13 repelling beads joined by 20 springs

Classical beads a to m move in a plane. Each of the springs ab, ac, bc, bg, cd, cj, de, df, di, ef, eg, gh, gk, hi, hm, ij, im, jk, jl, kl has the energy r²/2, and each of the 78 pairs of beads adds 1/r³, r being their distance. Springs can cross. Enclose the lowest energy E₀.

Bounds are rounded outwards (lower ones down, upper ones up), the best c down, and energies in other dimensions up. Unless stated otherwise, gaps come from the printed bounds.

For any w > 0, 1/r³ ≥ m(w) − wr²/2 with m = (5/2)(w/3)^(3/5), and equality at w = 3/r⁵. Giving each pair a weight w leaves Σ m(w) plus a quadratic form in the positions, with the matrix Ω = L − L(w), where L is the springs' graph Laplacian and L(w) that of the weights. So Ω ⪰ 0 proves E₀ ≥ Σ m(w).

Equal weights. The degrees are 2, 3, 4, 4, 3, 2, 4, 3, 4, 4, 3, 2, 2, and det(λ − L) = λ(λ − 1)(λ − 3)(λ² − 8λ + 13)(λ² − 10λ + 23)(λ³ − 9λ² + 23λ − 13)². Its lowest nonzero root, 0.7857, must cover the eigenvalue 13w of L(w), so w = 0.06043 (rounded down) and E₀ ≥ 18.72.

Paths. There are 20, 32, 24, 2 pairs at graph distances D = 1, 2, 3, 4. Try w = c/D⁵. By Cauchy–Schwarz a pair's r² is at most D times the sum of r² along a shortest path, so it loads each spring there by c/D⁴, shared equally among such paths. The loads, divided by c, are
cd cj di ij: 1 + 5/16 + (16/3)/81 + (2/3)/256 = 1.3809
bg eg gh gk: 1 + 5/16 + (14/3)/81 + (1/3)/256 = 1.3714
bc de hi jk: 1 + 3/16 + 2/81 = 1.2122
ac df im jl: 1 + 2/16 + 4/81 + (2/3)/256 = 1.177
ab ef hm kl: 1 + 1/16 + 2/81 + (1/3)/256 = 1.0885
Loads up to 1 keep Ω ⪰ 0, so c ≈ 0.724. The unrounded c gives m ≈ 1.0655, 0.1332, 0.0395, 0.0166 and E₀ ≥ 26.55. Testing Ω directly allows c = 0.8211, for 28.63.

Free weights. E is convex in the Gram matrix of the beads, so its minimum in 12 dimensions is easy to find, and its unrounded distances give the best w, here rounded down.
pairs | D | r | w | m | r in 2D
ab ef hm kl | 1 | 1.277 | 0.881 | 1.1985 | 1.24–1.26
ac df im jl | 1 | 1.304 | 0.796 | 1.1278 | 1.30–1.34
bc de hi jk | 1 | 1.327 | 0.73 | 1.0707 | 1.11–1.17
bg eg gh gk | 1 | 1.419 | 0.521 | 0.8745 | 1.48–1.97
cd cj di ij | 1 | 1.415 | 0.529 | 0.8826 | 1.28–2.15
ad aj cf cl dm fi il jm | 2 | 2.513 | 0.0299 | 0.1574 | 2.42–3.24
ag fg gl gm | 2 | 2.610 | 0.0247 | 0.1404 | 2.28–2.81
bd bj ce ck dh ei hj ik | 2 | 2.136 | 0.0674 | 0.2564 | 1.29–2.69
be bk eh hk | 2 | 2.055 | 0.0819 | 0.2882 | 1.62–3.35
bh ek | 2 | 2.473 | 0.0324 | 0.1652 | 3.37
cg dg gi gj | 2 | 1.956 | 0.104 | 0.3326 | 1.08–1.58
ci dj | 2 | 1.920 | 0.114 | 0.3514 | 2.31
ae ak bf bl em fh hl km | 3 | 2.908 | 0.0144 | 0.1016 | 2.11–3.63
af al fm lm | 3 | 3.330 | 0.00732 | 0.0677 | 3.26–4.06
ah bm el fk | 3 | 3.454 | 0.0061 | 0.0607 | 4.25–4.29
ai cm dl fj | 3 | 3.114 | 0.0102 | 0.0826 | 3.61–3.65
bi ch dk ej | 3 | 2.551 | 0.0277 | 0.1504 | 2.98–3.05
am fl | 4 | 4.165 | 0.00239 | 0.0346 | 4.95
Ω has the diagonal 0.176, 0.474, 0.966, 0.966, 0.474, 0.176, 1.401, 0.474, 0.966, 0.966, 0.474, 0.176, 0.176, and exact elimination finds only the positive pivots 0.176, 0.394, 0.308, 0.553, 0.333, 0.03, 0.196, 0.122, 0.07, 0.02, 0.01, 0.0007. So E₀ ≥ 30.33. Weights of 14 digits (0.02 s) give 30.35, and with the best of 150 descents in 2D,
30.35 ≤ E₀ ≤ 34.99.

Relative to the upper bound, the gap is 46% with equal weights, 24% with paths, 18% with the best c and 13% with free weights. The relaxed optimum spans 4 dimensions (numerically), with Σx² = 13.6, 13.6, 4.63, 3.74 along its principal axes. The trial has Σx² = 23.6, 20.4. Of the gap, from unrounded values, 13.6% is the quadratic form Ω, and the tangents lose 86.4%, led by the rows of cg (24.6%), bd (13.5%) and cd (12.0%). The best energies found in 1D (84.10) and in 3D (30.41) obey the same bound.